Sums of squares for the gap of a qubit chain with a matrix-product ground state

On an infinite chain with the states |0⟩, |1⟩, Ω has amplitudes ⋯A(s₁)A(s₂)⋯, where
A(0) = [[2,−1], [−2,0]]
A(1) = [[2,1], [0,1]]
In H = Σhᵢ, each h projects 3 adjacent sites on the kernel of their density matrix in Ω. Bound the bulk gap Δ.

All bounds are rounded outwards (lower ones down, upper ones up). The percentage width comes from the printed bounds.

The entries of A(s₁)A(s₂)A(s₃) give the 3-site states that occur in Ω:
(1,1): 16|000⟩ + 12|001⟩ + 6|010⟩ + 8|011⟩ + 8|100⟩ + 4|101⟩ + 2|110⟩ + 8|111⟩
(1,2): −6|000⟩ + 4|001⟩ − 4|010⟩ + 5|011⟩ − 2|100⟩ − 4|110⟩ + 7|111⟩
(2,1): −12|000⟩ − 8|001⟩ − 4|010⟩ − 8|011⟩ − 4|100⟩ − 4|101⟩ − 2|110⟩
(2,2): 4|000⟩ − 2|001⟩ + 4|010⟩ − 6|011⟩ + 2|100⟩ − 2|101⟩ + |111⟩
They span 4 of 8 dimensions. Products of length 2 span all 2×2 matrices and 3 sites have exactly 4 zero-energy states. So on any longer stretch those differ only by their end indices, and Ω is the infinite chain's only one. The range of h is the orthogonal complement, spanned by these vectors:
3|001⟩ − 2|011⟩ − 3|100⟩ + 2|110⟩
|000⟩ − 2|010⟩ − 2|011⟩ + 4|101⟩ − 2|110⟩
3|000⟩ − 3|001⟩ − 2|010⟩ + 2|011⟩ − 3|100⟩ − 3|101⟩ + 2|110⟩ + 2|111⟩
|000⟩ + 4|001⟩ − 4|010⟩ − 2|011⟩ + |100⟩ − 4|101⟩ − 2|111⟩

The transfer map E(X) = ΣA(s)XA(s)ᵀ is [[8,0,0,2], [−4,2,2,1], [−4,2,2,1], [4,0,0,1]] on X₁₁,X₁₂,X₂₁,X₂₂. From x²(x − 4)(x − 9) = 0 its top eigenvalue is λ = 9, with left eigenvector L = diag(4, 1) and right R = [[10,−7], [−7,5]]. The next in modulus is 4, so the correlation length is 1.23.

One site has density matrix [[332,154], [154,73]]/405. A single mode Σₓe^(ikx)(Oₓ − ⟨O⟩)Ω is orthogonal to Ω, so Δ is at most its energy f/S, where f and S are the Fourier sums over all x of ⟨O₀†HOₓ⟩ and of the connected Cₓ = ⟨O₀†Oₓ⟩. Cₓ and S come from unrounded values. Leaving out each O that repeats a bound:
O | ⟨O⟩ | C₀, C₁, C₂ | f | k | S | Δ ≤
|0⟩⟨0| | 332/405 | 0.148, 0.00949, 0.00156 | 0.214 − 0.00166 cos k − 0.00337 cos 2k | 0 | 0.172 | 1.22
|0⟩⟨1| | 154/405 | 0.0357, −0.00741, 4/164025 | 0.0494 − 0.0293 cos k + 0.00494 cos 2k | π/3 | 0.0282 | 1.15
|1⟩⟨0| | 154/405 | 0.675, −0.00741, 4/164025 | 1.074 − 0.03996 cos k + 0.006081 cos 2k | π/3 | 0.6677 | 1.58
Optimizing a plane wave of one tensor B that replaces the A's on 1, 2, 3, 4, 5, 6 sites (4, 8, 16, 32, 64, 128 parameters, 0.08 s) gives Δ ≤ 0.225, 0.214, 0.206, 0.201, 0.197, 0.193 at k = 0.

Lower bounds. Let εₘ be the least nonzero level of m consecutive terms with open ends. Terms more than 2 apart commute, so their products are ≥ 0, and ‖h‖ ≤ 1. Squaring the block and adding its translates, as Knabe did, then gives Δ ≥ (mεₘ − 2²)/(m − 2), which no length below makes positive. More flexibly, a semidefinite program makes Σᵢⱼhᵢhⱼ/(m − |i − j|) − γΣhᵢ/m + Y⊗1 − 1⊗Y ≥ 0 on the block, where Y acts on the excited states of m − 1 terms, within each class of strings that they connect. Over all translates Y cancels and only distant products are missing, so H² ≥ γH and Δ ≥ γ.
m | largest matrix | εₘ ≥ | unknowns in Y | γ | seconds
3 | 32 | 0.1332 | 78 | fails (≈ −0.049) | 0.02
4 | 64 | 0.0672 | 406 | fails (≈ −0.012) | 0.1
5 | 128 | 0.0404 | 1830 | 0.0100 | 2
6 | 256 | 0.0293 | 7750 | 0.0246 | 81
7 | 512 | 0.0252 | – | not run | 0.2

What mattered at m = 5. Each version of that inequality is limited by a worst block state (uncertified), whose products at distance 0, 1, … add up to about the best γ, in units of its energy. With Y = 0 it has 8, 25, 34, 25, 8% of its energy on successive terms, whereas Y forces equal shares.
version | products by distance | γ
Y = 0 | 1.000, −1.228, 0.037, 0.008, 0.001 | none
no products beyond distance 2 | 1.000, −1.091, 0.043 | none
full | 1.0000, −1.0823, 0.0541, 0.0261, 0.0122 | 0.0100

So 0.0246 ≤ Δ ≤ 0.193, a width of 87% of the upper bound. A ring of 14 sites has gap 0.0456 (uncertified).